Temple and Lehmann bounds for a deep Gaussian cluster potential with Coulomb repulsion in the s wave

In the continuum in three dimensions, H = −10.4∇² + V(r), in MeV and fm, with V(r) = −120e^(−0.2r²) + 6 erf(0.75r)/r. Bound the lowest level E with ℓ = 0, using N-term polynomials in r times r e^(−1.5r) or in r² times r e^(−0.6r²) as reduced radial functions. Errors are relative to the binding energy.

Bounds are rounded outwards (lower ones down, upper ones up), and Temple's parameter ρ is rounded down. Errors and the gap come from the printed numbers; errors marked "under" are worst cases, rounded up.

Temple's bound, E ≥ ⟨H⟩ − σ²/(ρ − ⟨H⟩) with σ² = ⟨H²⟩ − ⟨H⟩², follows from (H − E)(H − ρ) ≥ 0. It needs a ρ above ⟨H⟩ and no higher than the rest of this sector's spectrum. Interval arithmetic shows V ≥ −0.02 − 119.9890146 sech²(0.49r). That Pöschl–Teller potential, a constant plus 10.4[α²s(s − 1)/sinh²(αr) − α²b(b + 1) sech²(αr)] with α = 0.49, s = 1 and b = 6.45, adds 10.4[−α²(b − s − 2n)²] to that constant for n nodes. It therefore has its second level at −0.02 + 10.4[−(0.49·3.45)²] ≈ −29.74, so take ρ = −30. For reference, node counting gives −72.4029975 < E < −72.4029974. The tables give the N-term Ritz upper bound, that state's variance and Temple bound, and Lehmann's lower bound. Brackets give errors from the middle of the node count's interval.

For u = r e^(−1.5r), Hu/u = 31.2/r − 23.4 + 6 erf(0.75r)/r − 120e^(−0.2r²). ⟨1/r⟩ = 3/2 = 1.5, ⟨erf(0.75r)/r⟩ ≈ 0.703483 and ⟨e^(−0.2r²)⟩ ≈ 0.797194, so ⟨H⟩ ≈ −68.0424. The square is 973.44/r² − 1460.16/r + 547.56 + 374.4 erf(0.75r)/r² − 280.8 erf(0.75r)/r + 36 erf²(0.75r)/r² − 7488e^(−0.2r²)/r + 5616e^(−0.2r²) − 1440 erf(0.75r)e^(−0.2r²)/r + 14400e^(−0.4r²), so ⟨H²⟩ ≈ 4380.48 − 2190.24 + 547.56 + 430.29 − 197.54 + 18.31 − 9991.99 + 4477.04 − 838.24 + 9628.62 ≈ 6264.3 and σ² ≈ 1634.5. Temple subtracts 1634.5/38.042 ≈ 42.97.
With u normalized and ru added, the matrices of 1, H and H² are S ≈ [[1, 1], [1, 1.33333]], H ≈ [[−68.0424, −71.5483], [−71.5483, −78.7744]] and G ≈ [[6264.29, 4357.28], [4357.28, 5764.03]]. From the unrounded entries, Ritz's equation is λ² + 79.2031λ + 722.524 ≈ 0. Lehmann's bound, the best Temple bound in the span, is the root below ρ of det(G − ρH − λ(H − ρS)), here λ² − 435.556λ − 37716.0 ≈ 0.
N | Ritz | its σ² | its Temple bound | Lehmann
1 | −68.0 (6.1%) | 1635 | −111.1 (53%) | −111.1 (53%)
2 | −68.6 (5.3%) | 898 | −91.9 (27%) | −74.1 (2.3%)
3 | −71.82 (0.81%) | 58.7 | −73.23 (1.1%) | −72.99 (0.81%)
4 | −72.24 (0.23%) | 173 | −76.4 (5.5%) | −72.93 (0.73%)
6 | −72.357 (0.064%) | 15.4 | −72.73 (0.45%) | −72.460 (0.079%)
8 | −72.3990 (0.0055%) | 9.61 | −72.63 (0.31%) | −72.434 (0.043%)
At N = 8 (3.2 s), the Ritz state's innermost 1% of probability carries 88% of σ², and its outermost 1% carries 1%.

For u = r e^(−0.6r²), Hu/u = 37.44 − 14.976r² + 6 erf(0.75r)/r − 120e^(−0.2r²). ⟨r²⟩ = 5/4 = 1.25, ⟨erf(0.75r)/r⟩ ≈ 0.698300548 and ⟨e^(−0.2r²)⟩ = 6√42/49 ≈ 0.793560086, so ⟨H⟩ ≈ −72.317407. The square is 1401.7536 − 1121.40288r² + 224.280576r⁴ + 449.28 erf(0.75r)/r − 179.712r erf(0.75r) + 36 erf²(0.75r)/r² − 8985.6e^(−0.2r²) + 3594.24r²e^(−0.2r²) − 1440 erf(0.75r)e^(−0.2r²)/r + 14400e^(−0.4r²), so ⟨H²⟩ ≈ 1401.7536 − 1401.7536 + 584.0640 + 313.7325 − 140.1783 + 17.8670 − 7130.6135 + 3055.9772 − 816.8039 + 9353.0744 ≈ 5237.119 and σ² ≈ 7.312. Temple subtracts 7.312/42.32 ≈ 0.1728.
Adding r²u gives S ≈ [[1, 1.25], [1.25, 2.60417]], H ≈ [[−72.3174, −89.5491], [−89.5491, −137.633]] and G ≈ [[5237.12, 6476.31], [6476.31, 8758.24]]. From the unrounded entries, Ritz's equation is λ² + 98.00364λ + 1856.872 ≈ 0. Lehmann's is λ² + 84.19421λ + 849.9038 ≈ 0.
N | Ritz | its σ² | its Temple bound | Lehmann
1 | −72.3174 (0.12%) | 7.31 | −72.491 (0.12%) | −72.491 (0.12%)
2 | −72.332 (0.098%) | 6.19 | −72.479 (0.10%) | −72.466 (0.087%)
3 | −72.40244 (0.00077%) | 0.0815 | −72.4044 (0.0019%) | −72.4044 (0.0019%)
4 | −72.40244 (0.00077%) | 0.0814 | −72.4044 (0.0019%) | −72.4041 (0.0015%)
6 | −72.4029891 (0.000012%) | 0.00154 | −72.403026 (0.000039%) | −72.403020 (0.000031%)
8 | −72.402997196 (under 5×10⁻⁷%) | 0.0000449 | −72.40299826 (1.1×10⁻⁶%) | −72.40299803 (8.0×10⁻⁷%)
At N = 8 (2.8 s), the Ritz state's innermost 1% of probability carries 3% of σ², and its outermost 1% carries 65%.

With ρ = −30, the tables give at best −72.40299803 ≤ E ≤ −72.402997196, a gap of 1.2×10⁻⁶%.